Weighted cluster bounds for the extended Hubbard model on the checkerboard lattice at n = 3/2

Spin-½ electrons move on an infinite two-dimensional lattice with sites A and B in each cell. Each cell's bonds, with the far end's cell offset in brackets, are of two types:
  α (sides): A–B, A–B(1,0), B–A(0,1), A–B(1,−1), with t = 1, V = −0.5
  β (diagonals): A–A(1,0), B–B(0,1), with t = 0.25, V = −0.12
Each site has six bonds.

  H = Σ_bonds [−t T_ij + V n_i n_j] + Σ_sites U d_i,

with T_ij = Σ_σ (c†_iσ c_jσ + h.c.), n_i = n_i↑ + n_i↓ and d_i = n_i↑ n_i↓. Here U = 6. There are n = 3/2 electrons per site, or 3 per cell, and e is the ground-state energy per site. How well do clusters of 2 to 8 sites bound e from below?

Bounds are rounded outwards (lower ones down, upper ones up), and levels are rounded down unless marked “about”; a tiny safety margin can shift even round values. Unless stated otherwise, gaps and percentages come from the printed numbers.

Single bonds. Sharing each site's terms equally among its bonds writes H − μ Σ n_i, with μ = 6, as a sum of two-site operators h.
  α, 4 per cell: h = −T_12 − 0.5 n_1 n_2 + (d_1 + d_2) − (n_1 + n_2). Its covalent and even ionic singlets form [[−2.5, −2], [−2, −1]]. With N = 0 to 4 electrons the lowest levels are 0, −2, −1.75 − 0.25√73 ≥ −3.8861, −4 and −4.
  β, 2 per cell: h = −0.25 T_12 − 0.12 n_1 n_2 + (d_1 + d_2) − (n_1 + n_2). Its covalent and even ionic singlets form [[−2.12, −0.5], [−0.5, −1]]. The levels are 0, −1.25, −1.56 − 0.02√1409 ≥ −2.3108, −2.49 and −2.48.
A cell has ⟨Σ n_i⟩ = 3, so e ≥ [4 × (−4) + 2 × (−2.49) + 6 × 3]/2 = −1.4900.

Upper bounds come from trial states. Uncorrelated sites, filled at random so as to minimize just the on-site terms, have energy 0.48. A Hartree–Fock state in a doubled cell (local spins up to 0.17, hardly any net spin) gives e ≤ −0.3417. Separate strips holding 7/9 of the bonds, in matrix-product states of bond dimension 120, give e ≤ −0.4020. A gap is the distance from a lower bound to −0.4020, relative to the energy 0.48 + 0.4020 = 0.8820 gained over the uncorrelated sites.

Anderson's clusters. Averaging a ground state over the lattice's symmetries keeps its energy and gives equivalent terms equal means. All sites are equivalent. So if a cluster operator h has the same total coefficient, for each type of term, as one cell of H − μ Σ n_i, then 2e − 3μ = ⟨h⟩, which is at least the lowest level λ of h over all sectors of particle number and Sᶻ. Each bound has its own best μ, and a cluster's means refer to a mixture of the lowest states of h with the right density. The table gives the lower bound on e when each total is shared equally, and when the shares are optimized. Sites are named by position, so B10 is site B of cell (1,0).
row | sites | shape | bonds | largest sector | equal weights | optimized | gap | seconds
(a) | A01 B10 A11 | triangle | 2α 1β | 9 | −0.9592 | −0.9287 | 60% | <0.1
(b) | A01 B10 A11 B11 | complete graph | 4α 2β | 36 | −0.9255 | −0.9255 | 59% | <0.1
(c) | A01 B01 B10 A11 B11 | four triangles, one dangling site | 5α 2β | 100 | −0.8594 | −0.7829 | 43% | 0.2
(d) | A01 B01 A02 B10 A11 B11 | four triangles, 4-ring | 7α 2β | 400 | −0.8076 | −0.7045 | 34% | 0.5
(e) | A01 A02 B10 A11 B11 A12 | five triangles | 6α 3β | 400 | −0.8343 | −0.6977 | 34% | 0.6
(f) | A01 A02 B10 A11 B11 A12 B12 | eight triangles | 8α 4β | 1225 | −0.7866 | −0.6687 | 30% | 1
(g) | A01 B01 A02 B10 A11 B11 A12 B12 | eight triangles, 4-ring | 10α 4β | 4900 | −0.7298 | −0.6466 | 28% | 10
Optimized, (d) with 6 sites beats every equal-weight row.

Number the sites as listed, from 1. Row (a) has bonds α 12 23, β 13. Its optimized weights, at μ = 4.59, round to
  h = −4(T_12 + T_23)/2 − 0.5 T_13 + 4.01(d_1 + d_3)/2 + 7.99 d_2 − 2(n_1 n_2 + n_2 n_3)/2 − 0.24 n_1 n_3 − 1.97(n_1 + n_3)/2 − 7.21 n_2.
With 0, 1, 2, … electrons the lowest levels are about 0.00, −8.37, −13.41, −14.93, −15.627, −15.628, −15.32. The proved minimum gives e ≥ [−15.6278 + 4.59 × 3]/2 = −0.9289. A separate certificate, not shown, has less rounded coefficients, and its own minimum over all particle numbers gives −0.9287.

Row (d) has bonds α 12 14 16 23 36 45 56, β 15 46. Its optimized weights, at μ = 3.4, round to
  h = −0.91(T_12 + T_36)/2 − 1.6(T_14 + T_56)/2 − 0.76 T_16 − 0.21 T_23 − 0.52 T_45 − 0.5(T_15 + T_46)/2 + 6.52(d_1 + d_6)/2 + 2.26(d_2 + d_3)/2 + 3.22(d_4 + d_5)/2 − 0.32(n_1 n_2 + n_3 n_6)/2 − 1.01(n_1 n_4 + n_5 n_6)/2 − 0.36 n_1 n_6 − 0.05 n_2 n_3 − 0.26 n_4 n_5 − 0.24(n_1 n_5 + n_4 n_6)/2 − 3.87(n_1 + n_6)/2 − 1.78(n_2 + n_3)/2 − 1.15(n_4 + n_5)/2.
The levels are about 0.00, −3.29, −6.23, −7.63, −8.94, −10.14, −11.18, −11.42, −11.607, −11.608, −11.612, −11.13, −10.56. The proved minimum gives e ≥ [−11.6120 + 3.4 × 3]/2 = −0.7060. A separate certificate with less rounded coefficients gives −0.7045.

Row (e) has bonds α 13 15 25 34 45 56, β 14 26 35. Its optimized weights, at μ = 3.31, round to
  h = −1.03(T_13 + T_34)/2 − 1.77(T_15 + T_45)/2 − 1.2(T_25 + T_56)/2 − 0.33 T_14 − 0.08 T_26 − 0.09 T_35 + 3.44(d_1 + d_4)/2 + 1.62(d_2 + d_6)/2 + 1.32 d_3 + 5.62 d_5 − 0.54(n_1 n_3 + n_3 n_4)/2 − 0.97(n_1 n_5 + n_4 n_5)/2 − 0.49(n_2 n_5 + n_5 n_6)/2 − 0.06 n_1 n_4 − 0.18 n_3 n_5 − 1.35(n_1 + n_4)/2 − 0.92(n_2 + n_6)/2 − 0.44 n_3 − 3.91 n_5.
The levels are about 0.00, −4.56, −7.26, −8.54, −9.70, −10.45, −11.05, −11.316, −11.329, −11.326, −11.326, −10.82, −10.20. The proved minimum gives e ≥ [−11.3292 + 3.31 × 3]/2 = −0.6996. A separate certificate with less rounded coefficients gives −0.6977.

Row (f) has bonds α 13 15 25 27 34 45 56 67, β 14 26 35 57. In its certificate, at μ = 3.37, h is the sum over rows of the coefficient times the average of the operators.
operators | equal share | mean at equal shares (uncertified) | optimized coefficient, rounded
T_ij on α bonds, total −4:
  T_13, T_27, T_34, T_67 | 1/2 | 0.95 | −1.25
  T_15, T_25, T_45, T_56 | 1/2 | 0.60 | −2.75
T_ij on β bonds, total −0.5:
  T_14, T_26 | 1/2 | −0.84 | −0.46
  T_35, T_57 | 1/2 | −0.49 | −0.04
d_i, total 12:
  d_1, d_2, d_4, d_6 | 4/7 | 0.52 | 4.9
  d_3, d_7 | 2/7 | 0.44 | 1.43
  d_5 | 1/7 | 0.68 | 5.67
n_i n_j on α bonds, total −2:
  n_1 n_3, n_2 n_7, n_3 n_4, n_6 n_7 | 1/2 | 2.01 | −1
  n_1 n_5, n_2 n_5, n_4 n_5, n_5 n_6 | 1/2 | 2.47 | −1
n_i n_j on β bonds, total −0.24:
  n_1 n_4, n_2 n_6 | 1/2 | 2.21 | −0.13
  n_3 n_5, n_5 n_7 | 1/2 | 2.33 | −0.11
n_i, total −6.74:
  n_1, n_2, n_4, n_6 | 4/7 | 1.50 | −2.03
  n_3, n_7 | 2/7 | 1.41 | −0.04
  n_5 | 1/7 | 1.67 | −4.67
The levels are about 0.00, −5.11, −7.40, −8.54, −9.60, −10.08, −10.62, −11.11, −11.446, −11.437, −11.449, −11.448, −11.432, −11.02, −10.44. The proved minimum gives e ≥ [−11.4493 + 3.37 × 3]/2 ≥ −0.6697. A separate certificate with less rounded coefficients gives −0.6687. Equal weights let ⟨n_1 n_5⟩ exceed ⟨n_1 n_3⟩ by 0.46, and the optimum brings both to about 2.19.

Reweighting (f) gains 0.1179, or 31% of its gap at equal weights. By the unrounded bounds of separate runs, reweighting only T_ij gives 80% of that gain, only n_i n_j gives 28%, only d_i gives 25% and only n_i gives 24%. Reweighting all but T_ij gives 51%, all but n_i n_j gives over 99%, all but d_i gives 80% and all but n_i gives 89%.

The gap 0.2667 of (f) splits among the terms of H by the difference of their uncertified means:
term | coefficient per site | mean in the bound | in the best trial state | part of the gap
T_ij on α bonds | −2 | 0.7139 | 0.5297 | 0.3684
T_ij on β bonds | −0.25 | −0.4771 | −0.2069 | −0.0676
d_i | 6 | 0.5167 | 0.5148 | −0.0114
n_i n_j on α bonds | −1 | 2.1933 | 2.2139 | −0.0206
n_i n_j on β bonds | −0.12 | 2.2273 | 2.2448 | −0.0021

Result: −0.6466 ≤ e ≤ −0.4020, a gap of 28%. The lower bound comes from row (g), by a separate certificate that is not shown. The best mean-field energy found, −0.3417, is too high by 0.0603 to 0.3049.